Two-sided bounds on the three lowest D° levels of charges −2, −1, +3 with masses 1, 2, ∞

Particles 1, 2 and 3 have charges −2, −1, +3 and masses 1, 2, ∞, and move in continuous space. With ħ = 1,
H = p₁²/2 + p₂²/4 − 6/r₁ − 3/r₂ + 2/r₁₂,
where r₁ and r₂ are measured from particle 3.
The D° sector has L = 2 and odd parity. It has no s orbitals, so its continuum starts at E∞ = −4.5, the 2p energy of the pair (1, 3). Enclose its lowest levels E₁ ≤ E₂ ≤ E₃, relative to the binding energies Bₖ = E∞ − Eₖ.

Bounds and the final ranges are rounded outwards (lower ends down, upper ends up). Gaps, shortfalls and percentages in the text come from the printed numbers, unless stated otherwise.

Dropping the repulsion. Removing the positive term 2/r₁₂ lowers every level and leaves the hydrogenic energies −18/n₁² − 9/n₂², of which those with both particles above 2p lie in the continuum. So E₁ ≥ −5.5000 (2p3d), E₂ ≥ −5.0625 (2p4d), E₃ ≥ −4.8600 (2p5d) and E₄ ≥ −4.7500 (2p6d). Particle 1's orbital is named first, and the two are coupled to L = 2. The radial functions begin 2p ∝ r₁ exp(−3r₁), 3d ∝ r₂² exp(−2r₂), 4d ∝ r₂²(1 − 0.5r₂) exp(−1.5r₂), 5d ∝ r₂²(1 − 0.8r₂ + 0.137r₂²) exp(−1.2r₂) and 6d ∝ r₂²(1 − r₂ + (2/7)r₂² − (1/42)r₂³) exp(−r₂).

Bazley's projection. Part of the repulsion can be put back: summed over the lowest j of these states, Cauchy–Schwarz gives 1/r₁₂ ≥ Σ |m⟩(D⁻¹)ₘₙ⟨n| with Dₘₙ = ⟨m|r₁₂|n⟩. For 2p3d, 2p4d, 2p5d and 2p6d,
D ≈ [1.96, −0.518, −0.196, −0.113; −0.518, 3.62, −0.996, −0.384; −0.196, −0.996, 5.83, −1.56; −0.113, −0.384, −1.56, 8.55],
2D⁻¹ ≈ [1.08, 0.179, 0.0765, 0.0362; 0.179, 0.618, 0.126, 0.0531; 0.0765, 0.126, 0.388, 0.0774; 0.0362, 0.0531, 0.0774, 0.251],
whose diagonal keeps 91%, 89%, 86% and 79% of their mean repulsions 1.19, 0.692, 0.451 and 0.317. Adding such a matrix, unrounded, to the j energies and diagonalizing gives the bounds below, for some of the j tried. States left out keep their energies, and are named in brackets where they set a bound.
j | up to | E₁ ≥ | E₂ ≥ | E₃ ≥ | E₄ ≥
1 | 2p3d | −5.0625 (2p4d) | −4.8600 (2p5d) | −4.7500 (2p6d) | −4.6837 (2p7d)
2 | 2p4d | −4.8600 (2p5d) | −4.7500 (2p6d) | −4.6837 (2p7d) | −4.6407 (2p8d)
3 | 2p5d | −4.7500 (2p6d) | −4.6837 (2p7d) | −4.6407 (2p8d) | −4.6275
4 | 2p6d | −4.6837 (2p7d) | −4.6407 (2p8d) | −4.6277 | −4.6112 (2p9d)
5 | 2p7d | −4.6407 (2p8d) | −4.6277 | −4.6112 (2p9d) | −4.5900 (2p10d)
11 | 2p13d | −4.6277 | −4.5692 | −4.5460 (2p14d) | −4.5433
12 | 2p14d | −4.6277 | −4.5692 | −4.5433 | −4.5400 (2p15d)
13 | 2p15d | −4.6277 | −4.5692 | −4.5433 | −4.5352 (2p16d)
14 | 2p16d | −4.6277 | −4.5692 | −4.5433 | −4.5312 (2p17d)
15 | 2p17d | −4.6277 | −4.5692 | −4.5433 | −4.5297
21 | 2p23d | −4.6277 | −4.5692 | −4.5433 | −4.5297

Temple and Lehmann. Take the bound on E₄ as ρ = −4.5297. No level lies between E₃ and ρ, so (H − E₃)(H + 4.5297) ≥ 0. Any ψ with ⟨H⟩ < −4.5297 and variance σ² then gives E₃ ≥ ⟨H⟩ − σ²/(−4.5297 − ⟨H⟩). Temple's bound uses the third Rayleigh–Ritz function, and Lehmann's the function that maximizes the right-hand side, among
ψ = [Aw₂P(Ω) + Aw₁P(Ω − 2)] exp(−3r₁ − 0.31r₂) + [Aw₂P(Ω − 1) + Aw₁P(Ω − 2)] exp(−3.5r₁ − 3.5r₂),
where wⱼ = xⱼ + iyⱼ, A = w₁z₂ − z₁w₂, and each P(n) is any polynomial of degree n in r₁, r₂, r₁₂ (absent for n < 0). For φ = Aw₂ exp(−3r₁ − 0.31r₂), with θᵢ the angle at particle i,
Hφ/φ ≈ −4.5240 − 2.535/r₂ + 2/r₁₂,
[H, r₁₂]φ/φ ≈ −3.5/r₁₂ + 3 cos θ₁ + 0.155 cos θ₂ + 0.5w₁/(w₂r₁₂),
so a factor 1 + (2/3)r₁₂ cancels φ's pole at r₁₂ = 0. The table gives the Ritz upper bound, that function's variance, the two lower bounds, and the gap from Lehmann to Ritz.
Ω | terms | Ritz | σ² | Temple | Lehmann | gap/B₃ | seconds
1 | 5 | −2.944 | 4.62 | – | – | – | 0.02
2 | 16 | −4.5367 | 4.96e-4 | −4.608 | −4.547 | 0.24 | 0.07
3 | 38 | −4.54008 | 0.00100 | −4.637 | −4.5441 | 0.096 | 0.1
4 | 75 | −4.54156 | 7.78e-4 | −4.608 | −4.5434 | 0.044 | 0.4
5 | 131 | −4.54200 | 2.79e-4 | −4.565 | −4.5433 | 0.031 | 1
6 | 210 | −4.54208 | 6.60e-5 | −4.5475 | −4.54282 | 0.018 | 3
Up to Ω = 1 the Ritz value exceeds −4.5297, so no lower bound is given. Interval arithmetic certifies −4.54282 ≤ E₃ ≤ −4.54208, and the upper bound gives the scale B₃ ≈ 0.04208.

A certificate of 10 terms:
ψ = (r₂ + 0.0482r₁₂ − 0.241r₂² + 0.0116r₁r₂ − 0.00947r₂r₁₂ − 0.0116r₁r₁₂ + 0.0125r₂³ − 0.0011r₁r₂² + 0.000409r₂²r₁₂ + 0.0011r₁r₂r₁₂) Aw₂ exp(−3r₁ − 0.31r₂)
has ⟨H⟩ ≈ −4.53446 and σ² ≈ 4.58e-5. Subtracting 4.58e-5/0.00476 gives E₃ ≥ −4.5441, which is 0.048 B₃ short of the upper bound. Refitting without each term in turn, with unrounded coefficients, multiplies the shortfall by 2.3, 1.1, 3.3, 1.0, 1.1, 1.0, 4.9, 1.0, 1.2, 1.0. With so few terms the bound is still weaker than Bazley's −4.5433.

Lehmann's bound on E₃ at Ω = 4, with other proved values of ρ, each rounded down, and its shortfall from the upper bound −4.54208:
level that ρ bounds, and how | ρ | E₃ ≥ | shortfall/B₃
E₄, Bazley, j = 12 | −4.54 | −4.563 | 0.50
E₄, as above | −4.5297 | −4.5434 | 0.031

Level 2. The lower bound on E₃, rounded down, now serves as ρ = −4.5429, with
ψ = [Aw₂P(Ω) + Aw₁P(Ω − 2)] exp(−3r₁ − 0.85r₂) + [Aw₂P(Ω − 1) + Aw₁P(Ω − 2)] exp(−3.5r₁ − 3.5r₂). Its first term has Hφ/φ ≈ −4.6806 − 1.725/r₂ + 2/r₁₂.
Ω | terms | Ritz | σ² | Temple | Lehmann | gap/B₂ | seconds
1 | 5 | −4.522 | 0.0274 | – | – | – | 0.03
2 | 16 | −4.5574 | 0.00622 | −4.99 | −4.621 | 0.95 | 0.09
3 | 38 | −4.5649 | 0.00134 | −4.626 | −4.5740 | 0.14 | 0.2
4 | 75 | −4.56635 | 3.34e-4 | −4.581 | −4.56734 | 0.015 | 0.4
5 | 131 | −4.566595 | 5.74e-5 | −4.5691 | −4.566679 | 0.0013 | 1
6 | 210 | −4.5666279 | 7.92e-6 | −4.56697 | −4.5666366 | 1.3e-4 | 3
Up to Ω = 1 the Ritz value exceeds −4.5429, so no lower bound is given. So −4.5666366 ≤ E₂ ≤ −4.5666279, and the upper bound gives the scale B₂ ≈ 0.06663.

A certificate of 9 terms:
ψ = (1 − 0.47r₂ + 0.24r₂² − 0.12r₁r₂ + 0.12r₁r₁₂ − 0.038r₂³ + 0.024r₁r₂² − 0.024r₁r₂r₁₂) Aw₂ exp(−3r₁ − 0.85r₂) + (2.3r₂r₁₂) Aw₂ exp(−3.5r₁ − 3.5r₂)
has ⟨H⟩ ≈ −4.5666 and σ² ≈ 7.09e-4. Subtracting 7.09e-4/0.0237 gives E₂ ≥ −4.597, which is 0.46 B₂ short of the upper bound. Refitted without each term in turn, the shortfall grows by factors of 1.4, 1.2, 1.4, 1.3, 1.4, 1.9, 1.4, 1.4, 1.1. With so few terms the bound is still weaker than Bazley's −4.5692.

Where the slack in E₂ is. By quadrature, each range of the larger distance holds these shares of the Ritz function's probability and variance:
max(r₁, r₂) | probability at Ω = 4 | σ² at Ω = 2 | σ² at Ω = 4
below 0.3 | < 0.1% | 3.9% | 15.1%
0.3 to 2 | 2.2% | 72.3% | 63.6%
2 to 10 | 49.9% | 20.5% | 16.1%
10 to 20 | 47.8% | 3.3% | 5.1%
above 20 | 0.1% | < 0.1% | 0.1%

Level 1. The lower bound on E₂, rounded down, now serves as ρ = −4.5667, with
ψ = [Aw₂P(Ω) + Aw₁P(Ω − 2)] exp(−3r₁ − 1.1r₂) + [Aw₂P(Ω − 1) + Aw₁P(Ω − 2)] exp(−3.5r₁ − 3.5r₂). Its first term has Hφ/φ ≈ −4.8025 − 1.35/r₂ + 2/r₁₂.
Ω | terms | Ritz | σ² | Temple | Lehmann | gap/B₁ | seconds
0 | 1 | −4.592 | 0.0292 | −5.8 | −5.8 | 10 | 0.01
1 | 5 | −4.6158 | 0.00559 | −4.73 | −4.691 | 0.62 | 0.02
2 | 16 | −4.6204 | 9.13e-4 | −4.638 | −4.6276 | 0.060 | 0.08
3 | 38 | −4.62096 | 1.40e-4 | −4.6236 | −4.62180 | 0.0069 | 0.2
4 | 75 | −4.621019 | 1.15e-5 | −4.62124 | −4.621069 | 4.1e-4 | 0.4
5 | 131 | −4.6210227 | 8.77e-7 | −4.621039 | −4.6210260 | 2.7e-5 | 1
6 | 210 | −4.62102291 | 6.65e-8 | −4.6210242 | −4.62102319 | 2.3e-6 | 3
So −4.62102319 ≤ E₁ ≤ −4.62102291, and the upper bound gives the scale B₁ ≈ 0.1210.

A certificate of 8 terms:
ψ = (1 + 0.3r₂ + 0.11r₁₂ − 0.12r₁r₂ + 0.12r₁r₁₂ + 0.036r₂³) Aw₂ exp(−3r₁ − 1.1r₂) + (2.6r₂r₁₂ + 1.9r₁r₁₂) Aw₂ exp(−3.5r₁ − 3.5r₂)
has ⟨H⟩ ≈ −4.61976 and σ² ≈ 4.57e-4. Subtracting 4.57e-4/0.05306 gives E₁ ≥ −4.6284, which is 0.061 B₁ short of the upper bound. Refitted without each term in turn, the shortfall grows by factors of 2.4, 1.3, 2.3, 2.6, 2.5, 3.8, 1.4, 1.4. With so few terms the bound is still weaker than Bazley's −4.6277.

What mattered for E₁. With the space at Ω = 4 restricted in one way at a time, the unrounded bounds lie this far from the unrounded Ritz value at Ω = 6, in units of B₁:
restriction | terms | Ritz above | Lehmann below
full space | 75 | 3.0e-5 | 3.8e-4
without exp(−3.5r₁ − 3.5r₂) | 45 | 1.8e-4 | 0.010
no r₁₂ in P | 37 | 0.012 | 0.20
even powers of r₁₂ in P | 49 | 6.3e-4 | 0.050
P linear in r₁₂ | 59 | 6.7e-5 | 0.0054
P quadratic in r₁₂ | 70 | 3.0e-5 | 5.0e-4
only the factor Aw₂ | 55 | 3.4e-4 | 0.012
exact cusps for each factor and exponential | 46 | 1.6e-4 | 0.0037

Bazley's slack. At j = 21, with an eigenvector of about 0.756 2p4d − 0.522 2p3d − 0.389 2p5d + 0.069 2p6d + …, the bound E₁ ≥ −4.6277 falls short of the best upper bound by 0.055 B₁. By the unrounded bounds, adding the single state 3p3d recovers 7.2% of the shortfall, 3d3p 7.5%, 3p4d 0.34%, 3d4p 2.8%, 3d4f 42% and 4p3d 0.68%. These gains needn't add, and these states together recover 57%.

What follows. Far out, particle 2 feels −1/r and has reduced mass 2, so B = 1/ν² defines an effective quantum number ν. The last 3 columns show how far each lower bound falls short of the best upper one, divided by that level's scale.
k | Bₖ | ν | no repulsion | Bazley | Lehmann
1 | 0.12102291 to 0.12102319 | 2.874 to 2.875 | 7.3 | 0.055 | 2.3e-6
2 | 0.0666279 to 0.0666366 | 3.873 to 3.875 | 7.4 | 0.039 | 1.3e-4
3 | 0.04208 to 0.04282 | 4.83 to 4.88 | 7.6 | 0.029 | 0.018